Second-order bounds on the valence population of H in MgH₃⁻

MgH₃⁻ is trigonal planar, in the yz plane with one bond along z. It has Mg–H = 1.80 Å. Ĥ is the Coulomb Hamiltonian of 6 electrons (10 more are frozen) in 7 orbitals: 3a₁′² 2e′⁴ of Hartree–Fock (RHF) in aug-cc-pVDZ, and the 4 virtual combinations closest to the ANO-RCC-MB space. Its rounded integrals define a finite-basis problem, not the continuum one. Energies are in Eh, with totals counted from E(RHF) = −201.310 Eh. The Fock levels are 3a₁′ −0.236 (58% on H), 2e′ −0.158 (67% on H), 2a₂″ 0.264 (100% on Mg), 4a₁′ 0.501 (58% on Mg) and 3e′ 0.534 (67% on Mg). Percentages are uncertified weights of orbitals on sets of like atoms and, below, of vectors in excitations i → a of the RHF determinant (only the largest are listed).

ψ is the lowest of 152 ¹A₁ states (in C₂v), and A is the valence population of H, the number of electrons in its atomic orbital, averaged over the 3 such atoms. Operators are projected on these states. Atomic orbitals are the valence ANO-RCC-MB functions, projected on the active orbitals and Löwdin-orthogonalized. Enclose ⟨A⟩ in ψ with a width quadratic in the error of the trial states φ: the normalized Møller–Plesset wavefunctions through a given order. A sharp floor under the second level may be used. Bounds are rounded outwards. Widths are taken from the printed bounds; other table entries, intermediate steps and diagnostics use unrounded values.

As exceptions, shares of the width and ratios quoted in the text come from the printed numbers. The bound s on the sine of φ's angle to ψ is rounded up.

The one-electron matrix of A has the rounded eigenvalues 0 (×4), 0.333 (×3). Filling the unrounded ones from either end with 3 pairs gives A₋ = 0 ≤ A ≤ A₊ = 2. The second ¹A₁ level (46% 2e′² → 2a₂″²), rounded down, is β = 0.343. A verified Cholesky factorization of Ĥ − β plus a rank-one term proves that only ψ lies below it (this step needs the whole matrix, and is not timed below). Let E and a be the means in φ, r = (Ĥ − E)φ, σ = ‖r‖ and f = (A − a)φ. By Temple and Eckart, the sine of φ's angle to ψ is at most s = σ/√(σ² + (β − E)²).

For x ⊥ φ, subtracting [Ĥ, |x⟩⟨φ| − |φ⟩⟨x|] from A leaves ⟨A⟩ unchanged since ψ is an eigenstate (the hypervirial theorem). In φ, the mean becomes a′ = a − 2⟨r, x⟩ and the spread ρ = ‖f − Kx‖, where K is Ĥ − E projected off φ. Splitting ψ along and across φ then puts ⟨A⟩ between a′ ∓ 2sρ + s²(A∓ − a′ ∓ 2σ‖x‖), and solving Kx ≈ f removes the term linear in s.

Order 3 has E = −0.0334 and σ = 0.01434, so s = 0.01434/√(0.01434² + 0.3764²) ≈ 0.0381. It has a = 1.26047, ‖f‖ = 0.3534 and ⟨r, f⟩ = 0.00121. On f, K has mean 0.50125 and root mean square 0.50387, so the best multiple is x = (0.50125/0.50387²) f = 1.97 f, with ρ = 0.3534×√(1 − (0.50125/0.50387)²) ≈ 0.0360. With x minimizing ρ among m vectors f, Kf, …:
m | ms | ρ | ‖x‖ | a′ | 2sρ | lower | upper
0 | – | 0.353 | 0 | 1.26047 | 0.0269 | 1.231 | 1.289
1 | 0.4 | 0.0360 | 0.698 | 1.25570 | 0.00274 | 1.2511 | 1.2596
2 | 2 | 0.00930 | 0.709 | 1.25503 | 0.000709 | 1.2524 | 1.2569
4 | 3 | 0.00188 | 0.711 | 1.25492 | 0.000143 | 1.2529 | 1.2562
8 | 4 | 6.00×10⁻⁵ | 0.711 | 1.25491 | 4.57×10⁻⁶ | 1.2530 | 1.2561

At m = 4 the bounds are 1.25492 − 0.000143 − 0.00145×(1.255 + 0.020) and 1.25492 + 0.000143 + 0.00145×(0.745 + 0.020). The two terms in ρ are then 8.7% of the width, against 93% at m = 0. The last x is 63% 2e′ → 3e′ and 32% 3a₁′ → 4a₁′, and its largest contributions to a′ − a are −0.0016 (3a₁′ → 4a₁′), −0.0014 (2e′ → 3e′) and −0.00041 (2e′² → 3e′²).

Diagonalization gives 1.254875, from which these errors are counted. Each row uses the first m within 15% of its best width, and the last column divides its width by 0.0246, the distance from RHF's 1.2795 to the uncertified true 1.2549 (A₋ or A₊ marks a bound no better than that):
φ | dimension | σ | s | error of a | of the last a′ | width at m = 0 | m used | lower | upper | relative width
RHF | 1 | 0.171 | 0.446 | 0.025 | 0.0031 | 1.2 | 2 | 0.93 | 1.50 | 23
order 1 | 35 | 0.0662 | 0.176 | 0.022 | 0.00021 | 0.33 | 4 | 1.212 | 1.283 | 2.9
order 2 | 130 | 0.0297 | 0.0789 | 0.012 | 7.7×10⁻⁵ | 0.13 | 4 | 1.246 | 1.261 | 0.61
order 3 | 152 | 0.0143 | 0.0381 | 0.0056 | 3.1×10⁻⁵ | 0.058 | 4 | 1.2529 | 1.2562 | 0.13
order 4 | 152 | 0.00716 | 0.0191 | 0.0025 | 1.1×10⁻⁵ | 0.029 | 8 | 1.25442 | 1.25517 | 0.030
order 6 | 152 | 0.00185 | 0.00491 | 0.00048 | 1.1×10⁻⁶ | 0.0071 | 8 | 1.254844 | 1.254895 | 0.0021

From order 1 to order 6, s falls 36-fold, the plain width 46-fold and the corrected one 1400-fold. The RHF value, 1.2795371, is first excluded by order 2, and order 6 proves that correlation in this space lowers ⟨A⟩ by 0.024642 to 0.024694. The net charge on H, 1 − ⟨A⟩, lies in [−0.254895, −0.254844]. Of the uncertified shift, −0.0246, changes of occupation (chiefly 3a₁′ −0.022, 2e′ −0.058, 2a₂″ +0.003, 4a₁′ +0.036 and 3e′ +0.040) supply −0.0075. The other −0.0171 is off-diagonal, A_pq times the density matrix, with its largest terms from 3a₁′–4a₁′ (2×0.164×(−0.0285) ≈ −0.0093) and 2e′–3e′ (4×0.157×(−0.0123) ≈ −0.0077).

Changing Mg–H from 1.80 Å, with new orbitals, order 6 gives:
Mg–H | RHF | range | s | m | ρ | a′ | lower | upper
1.60 Å | 1.285 | [0, 2] | 0.0041 | 8 | 3.5×10⁻⁵ | 1.261757 | 1.261735 | 1.261770
2.10 Å | 1.287 | [0, 2] | 0.0080 | 8 | 6.8×10⁻⁵ | 1.25536 | 1.25528 | 1.25541
2.40 Å | 1.309 | [0, 2] | 0.015 | 8 | 0.00016 | 1.26255 | 1.26227 | 1.26272
2.90 Å | 1.356 | [0, 2] | 0.042 | 8 | 0.00070 | 1.2700 | 1.2677 | 1.2713

So ⟨A⟩ is lower at 1.80 Å than at any other value shown.